Ground-space overlaps and the gap of a qutrit chain with a matrix-product ground state

On an infinite chain with the states |0⟩, |1⟩, |2⟩, Ω has amplitudes ⋯A(s₁)A(s₂)⋯, where
A(0) = [[2,0,0], [0,2,0], [0,0,−2]]
A(1) = [[0,0,0], [2,0,0], [0,3,0]]
A(2) = [[0,2,0], [0,0,−1], [0,0,0]]
In H = Σhᵢ, each h projects 3 adjacent sites on the kernel of their density matrix in Ω. Bound the bulk gap Δ.

All bounds are rounded outwards (lower ones down, upper ones up). Percentages come from the printed bounds.

The entries of A(s₁)A(s₂)A(s₃) give the 3-site states that occur in Ω:
(1,1): 8|000⟩ + 8|021⟩ + 8|201⟩ + 8|210⟩
(1,2): 8|002⟩ + 8|020⟩ + 8|200⟩ + 8|212⟩ − 6|221⟩
(1,3): −4|022⟩ − 4|202⟩ + 4|220⟩
(2,1): 8|001⟩ + 8|010⟩ + 8|100⟩ + 8|121⟩ − 6|211⟩
(2,2): 8|000⟩ + 8|012⟩ − 6|021⟩ + 8|102⟩ + 8|120⟩ + 6|201⟩ − 6|210⟩
(2,3): −4|002⟩ + 4|020⟩ − 4|122⟩ − 4|200⟩ + 3|212⟩
(3,1): −12|011⟩ + 12|101⟩ + 12|110⟩
(3,2): 12|001⟩ − 12|010⟩ + 12|100⟩ + 12|112⟩ − 9|121⟩
(3,3): −8|000⟩ + 6|012⟩ − 6|102⟩ + 6|120⟩
They span 9 of 27 dimensions. Products of length 2 span all 3×3 matrices and 3 sites have exactly 9 zero-energy states. So on any longer stretch those differ only by their end indices, and Ω is the infinite chain's only one.

Lower bounds. Let εₘ be the least nonzero level of m consecutive terms with open ends. Terms more than 2 apart commute, so their products are ≥ 0, and ‖h‖ ≤ 1. Squaring the block and adding its translates, as Knabe did, then gives Δ ≥ (mεₘ − 2²)/(m − 2), which no length below makes positive. A semidefinite program also finds a γ for which H² − γH splits into positive m-term pieces and positive distant products, so Δ ≥ γ.
m | largest matrix | εₘ ≥ | unknowns in the program | γ | seconds
3 | 51 | 0.7658 | 458 | 0.664 | 0.3
4 | 141 | 0.7416 | 4210 | 0.738 | 17
5 | 393 | 0.7370 | – | not run | 0.4

The transfer map E(X) = ΣA(s)XA(s)ᵀ is [[4,4,0], [4,4,1], [0,9,4]] on X₁₁,X₂₂,X₃₃, [[4,−2], [6,−4]] on X₁₂,X₂₃ (likewise transposed) and −4 on X₁₃ (likewise transposed). From (x + 4)²(x + 2)²(x + 1)(x − 2)²(x − 4)(x − 9) = 0 its top eigenvalue is λ = 9, with left eigenvector L = diag(4, 5, 1) and right R = diag(4, 5, 9). The next in modulus is 4, so the correlation length is 1.23.

Inner products of n-site ground states are entries of Eⁿ, here block by block:
E²: [[32,32,4], [32,41,8], [36,72,25]]; [[4,0], [0,4]]; 16
E³: [[256,292,48], [292,364,73], [432,657,172]]; [[16,−8], [24,−16]]; −64
They fix δ = ‖G_XY G_YZ − G_XYZ‖, where G projects on the zero-energy states of adjacent stretches X, Y, Z. Following Fannes, Nachtergaele and Werner, cover the chain by blocks XY of m terms, s = |X| = |Z| sites apart. Each is at least εₘ(1 − G), and those projectors add up to an operator with gap at least 1 − 2δ. Averaging over the s placements gives Δ ≥ (s/m)εₘ(1 − 2δ):
3+2+3 sites: δ ≤ 0.248, Δ ≥ (3/3)·0.7658·0.504 ≥ 0.385
3+3+3 sites: δ ≤ 0.115, Δ ≥ (3/4)·0.7416·0.77 ≥ 0.428
4+3+4 sites: δ ≤ 0.102, Δ ≥ (4/5)·0.7370·0.796 ≥ 0.469
Nachtergaele's martingale method instead sorts an excitation by the leftmost site Z at which it leaves the ground space. If YZ has n sites and m terms, X is infinite and δ√n < 1, then Δ ≥ εₘ(1 − δ√n)²/m:
∞+4+1 sites: δ ≤ 0.0484, δ√5 ≤ 0.109, Δ ≥ 0.7658·0.891²/3 ≥ 0.202
∞+5+1 sites: δ ≤ 0.022, δ√6 ≤ 0.054, Δ ≥ 0.7416·0.946²/4 ≥ 0.165
∞+6+1 sites: δ ≤ 0.00983, δ√7 ≤ 0.027, Δ ≥ 0.7370·0.973²/5 ≥ 0.139

One site has density matrix [[8,0,0], [0,5,0], [0,0,5]]/18. A single mode Σₓe^(ikx)(Oₓ − ⟨O⟩)Ω is orthogonal to Ω, so Δ is at most its energy f/S, where f and S are the Fourier sums over all x of ⟨O₀†HOₓ⟩ and of the connected Cₓ = ⟨O₀†Oₓ⟩. Cₓ and S come from unrounded values. Leaving out each O that repeats a bound:
O | ⟨O⟩ | C₀, C₁, C₂ | f | k | S | Δ ≤
|0⟩⟨0| | 4/9 | 20/81, 0, 0 | 0.559 − 0.0273 cos k − 0.0135 cos 2k | 0 | 20/81 | 2.10
|0⟩⟨1| | 0 | 5/18, 14/405, 0.00615 | 0.5272 + 0.07005 cos k − 0.005203 cos 2k | 0 | 0.3634 | 1.63
|1⟩⟨0| | 0 | 4/9, 14/405, 0.00615 | 0.940 + 0.0842 cos k − 0.0135 cos 2k | 0 | 0.530 | 1.91
|1⟩⟨1| | 5/18 | 65/324, −337/8100, −0.0151 | 0.4475 − 0.2511 cos k − 0.06695 cos 2k | π/3 | 0.1888 | 1.89
|1⟩⟨2| | 0 | 5/18, −2/27, 8/243 | 0.538 − 0.150 cos k + 0.0134 cos 2k | π | 49/90 | 1.29
Optimizing a plane wave of one tensor that replaces the A's on 1, 2, 3, 4 sites (18, 54, 162, 486 parameters, 2 s) gives Δ ≤ 0.804, 0.802, 0.796, 0.795 at k = 0.

So 0.738 ≤ Δ ≤ 0.795, a width of 7.2% of the upper bound. Overlapping blocks reach 59% of the upper bound, and the martingale method 25%.